Choosing moments to bound the energy of a seven-site cluster with 14 bonds in the Hubbard model

The seven sites have one orbital each, and the 14 bonds are 1–2–3–4–5–6, 1–4, 1–5, 1–6, 1–7, 2–5, 3–5, 3–6, 3–7 and 5–7. The Hamiltonian is H = −t Σ hᵢⱼ + U Σ nᵢ↑nᵢ↓, where hᵢⱼ = Σσ (c†ᵢσ cⱼσ + h.c.) hops along a bond. Here t = 1 and U = 6, so energies are in units of t.

E₀ is the lowest energy of this finite lattice model with five electrons. Which of 11 families of constraints raise a lower bound on it most cheaply?

Bounds are rounded outwards (lower ones down, upper ones up), and in the table of candidates, shares between 1.5% and 2% are rounded down. Unless stated otherwise, gaps and percentages come from the printed numbers.

The one-electron levels are −4.218, 0 (four times), 1.300 and 2.919, so five free electrons leave an open shell, with three in the four orbitals at 0, at a total of −8.44. With the interaction, the best determinant found, with Sᶻ = 3/2, gives E₀ ≤ −6.164, and a Lanczos vector of spin 3/2 over 735 determinants gives E₀ ≤ −6.586. Their difference, 0.422, serves as the correlation energy.

A ground state chosen with total Sᶻ = ½ makes the matrix ⟨A†B⟩ positive semidefinite for A, B in any list of operators, and has ⟨A†(Σnᵢ − 5)⟩ = ⟨A†(Sᶻ − ½)⟩ = 0, so the least ⟨H⟩ under these conditions is a lower bound. The first list has 1, cᵢσ, nᵢ, nᵢ↑nᵢ↓, cᵢ↑cᵢ↓, the spins Sᵢ and their adjoints. Operators that lead to an impossible sector are set to annihilate the state. Averaging over the 48 permutations of the sites that preserve H leaves 68 unknown moments, and the bound is −8.437, which up to rounding is no better than dropping the interaction. No state has the optimal moments found. They make site 5 empty, single and double with probabilities p₀ = 0.503, p₁ = 0.497 and p₂ = 0.000, for which Cauchy–Schwarz limits √(⟨h₁₅⟩² + ⟨h₂₅⟩² + ⟨h₃₅⟩² + ⟨h₄₅⟩² + ⟨h₅₆⟩² + ⟨h₅₇⟩²) to √(8p₁)(√p₀ + √p₂) = 1.41, yet they have √(0.835² + 0.632² + 0.835² + 0.632² + 0.632² + 0.632²) = 1.73.

At site 2 the equations of motion are
  [c₂↑, H] = −c₁↑ − c₃↑ − c₅↑ + 6n₂↓c₂↑,
  [n₂↓c₂↑, H] = 6n₂↓c₂↑ − (n₂↓c₁↑ − S⁻₂c₁↓ + c†₁↓c₂↑c₂↓) − (n₂↓c₃↑ − S⁻₂c₃↓ + c†₃↓c₂↑c₂↓) − (n₂↓c₅↑ − S⁻₂c₅↓ + c†₅↓c₂↑c₂↓).
They suggest some of these 11 candidates, each taken together with adjoints, spin-rotated images and i ↔ j:
- Hubbard operators: nᵢ↓cᵢ↑ on the 7 sites
- bond hops: c†ᵢσ cⱼσ′ on the 14 bonds
- bond pairs: cᵢσ cⱼσ′ on the 14 bonds
- spin-dressed electrons: Sᶻᵢcⱼ↑ + S⁻ᵢcⱼ↓ on the 14 bonds
- pair-dressed holes: c†ⱼ↓cᵢ↑cᵢ↓ on the 14 bonds
- exchange operators: Sᵢ·Sⱼ on the 14 bonds
- spin twists: Sᵢ×Sⱼ on the 14 bonds
- distant spin dressings: Sᶻᵢcₖ↑ + S⁻ᵢcₖ↓ on the 7 pairs i, k two bonds apart
- distant pair dressings: c†ₖ↓cᵢ↑cᵢ↓ on the 7 pairs i, k two bonds apart
- two-site density matrices: ρ ⪰ 0 on the 14 bonds
- three-site density matrices: ρ ⪰ 0 on the 31 connected triples

Each round tries every candidate left. The table gives the share of the remaining gap that it closes, and in brackets the moments that it adds. Of those that close at least 2% and a third of the round's largest share, the best per added moment is kept. A row ends when its family is kept. We stop after six rounds. Figures for sets whose bounds aren't printed use unrounded values.

candidate | round 1 | round 2 | round 3 | round 4 | round 5 | round 6
Hubbard operators | 53% (26)
bond hops | 9% (120) | 11% (108) | 3% (108) | 2% (100) | 1.9% (100) | 1% (65)
bond pairs | 1% (81) | 12% (69) | 0% (69) | 0% (69) | 1% (61) | 1.8% (44)
spin-dressed electrons | 0% (117) | 56% (121) | 44% (121) | 51% (149) | 40% (175)
pair-dressed holes | 21% (94) | 5% (110) | 1.9% (110) | 2% (136) | 2% (164) | 22% (142)
exchange operators | 0% (28) | 0% (28) | 0% (28) | 0% (28) | 0% (28) | 1% (14)
spin twists | 0% (31) | 0% (31) | 1% (31) | <0.1% (31) | 0% (31) | 0% (20)
distant spin dressings | 0% (28) | 58% (29) | 42% (29)
distant pair dressings | <0.1% (23) | 5% (29) | 1% (29) | 24% (32)
two-site density matrices | 11% (18) | 28% (0)
three-site density matrices | 20% (575) | 51% (549) | 32% (549) | 16% (533) | 19% (517) | 28% (394)

round | added | moments | largest block | seconds for the kept set | E₀ ≥ | gap/correlation energy
1 | Hubbard operators | 94 | 8 | 0.08 | −7.453 | 205%
2 | two-site density matrices | 94 | 8 | 0.09 | −7.210 | 148%
3 | distant spin dressings | 123 | 10 | 0.1 | −6.948 | 86%
4 | distant pair dressings | 155 | 14 | 0.1 | −6.862 | 65%
5 | spin-dressed electrons | 330 | 20 | 0.3 | −6.751 | 39%
6 | pair-dressed holes | 472 | 26 | 0.7 | −6.715 | 31%

The distant spin dressings work together with the Hubbard operators: they raise the bound by under 0.001 in round 1, but by 0.498 in round 2. Once the Hubbard operators are in, the gain from pair-dressed holes falls from 0.390 to 0.041. Leaving one family out of the final set multiplies its gap by 6.4 (Hubbard operators), 1.06 (two-site density matrices), 2.1 (distant spin dressings), 1.21 (distant pair dressings), 2.1 (spin-dressed electrons) and 1.28 (pair-dressed holes).

Here are some uncertified moments of the optima found, beside the symmetry-averaged trial state's. Some spin correlations are left out.

moment | round 1 | round 2 | round 6 | trial state
⟨n₁⟩ | 0.575 | 0.467 | 0.599 | 0.414
⟨n₂⟩ | 0.847 | 0.901 | 0.823 | 0.910
⟨n₅⟩ | 0.461 | 0.460 | 0.512 | 0.530
⟨n₁↑n₁↓⟩ | 0.015 | 0.014 | 0.024 | 0.015
⟨n₂↑n₂↓⟩ | 0.013 | 0.018 | 0.021 | 0.032
⟨n₅↑n₅↓⟩ | 0.027 | 0.024 | 0.028 | 0.032
⟨h₁₂⟩ | 0.524 | 0.525 | 0.473 | 0.476
⟨h₁₅⟩ | 0.787 | 0.774 | 0.790 | 0.892
⟨h₂₅⟩ | 0.582 | 0.555 | 0.576 | 0.529
⟨S₁·S₂⟩ | – | – | −0.075 | −0.045
⟨S₁·S₅⟩ | – | – | −0.092 | −0.096
⟨S₂·S₅⟩ | – | – | −0.048 | −0.071

With the multipliers checked in interval arithmetic, the families kept give −6.715 ≤ E₀ ≤ −6.586. For other values of U, here is the bracket with the first list and Hubbard operators, and the share of it that one more family closes.

U | −8 | −2 | 1 | 2 | 4 | 8 | 16
E₀ ≤ | −21.170 | −11.166 | −8.002 | −7.626 | −7.026 | −6.282 | −5.689
E₀ ≥ | −22.422 | −11.676 | −8.216 | −8.021 | −7.699 | −7.261 | −6.746
bond hops | 6% | 14% | 16% | 13% | 11% | 11% | 11%
bond pairs | 0% | 0% | 28% | 20% | 14% | 12% | 12%
spin-dressed electrons | 6% | 6% | 72% | 68% | 61% | 55% | 52%
pair-dressed holes | 20% | 21% | 8% | 6% | 5% | 5% | 6%
exchange operators | 0% | 0% | 0% | 0% | 0% | 0% | 0%
spin twists | 0% | 0% | 0% | 0% | 0% | 0% | 0%
distant spin dressings | 11% | 17% | 59% | 59% | 58% | 58% | 56%
distant pair dressings | 26% | 25% | 8% | 7% | 5% | 4% | 3%
two-site density matrices | 12% | 20% | 39% | 34% | 29% | 28% | 25%
three-site density matrices | 47% | 54% | 61% | 57% | 53% | 50% | 48%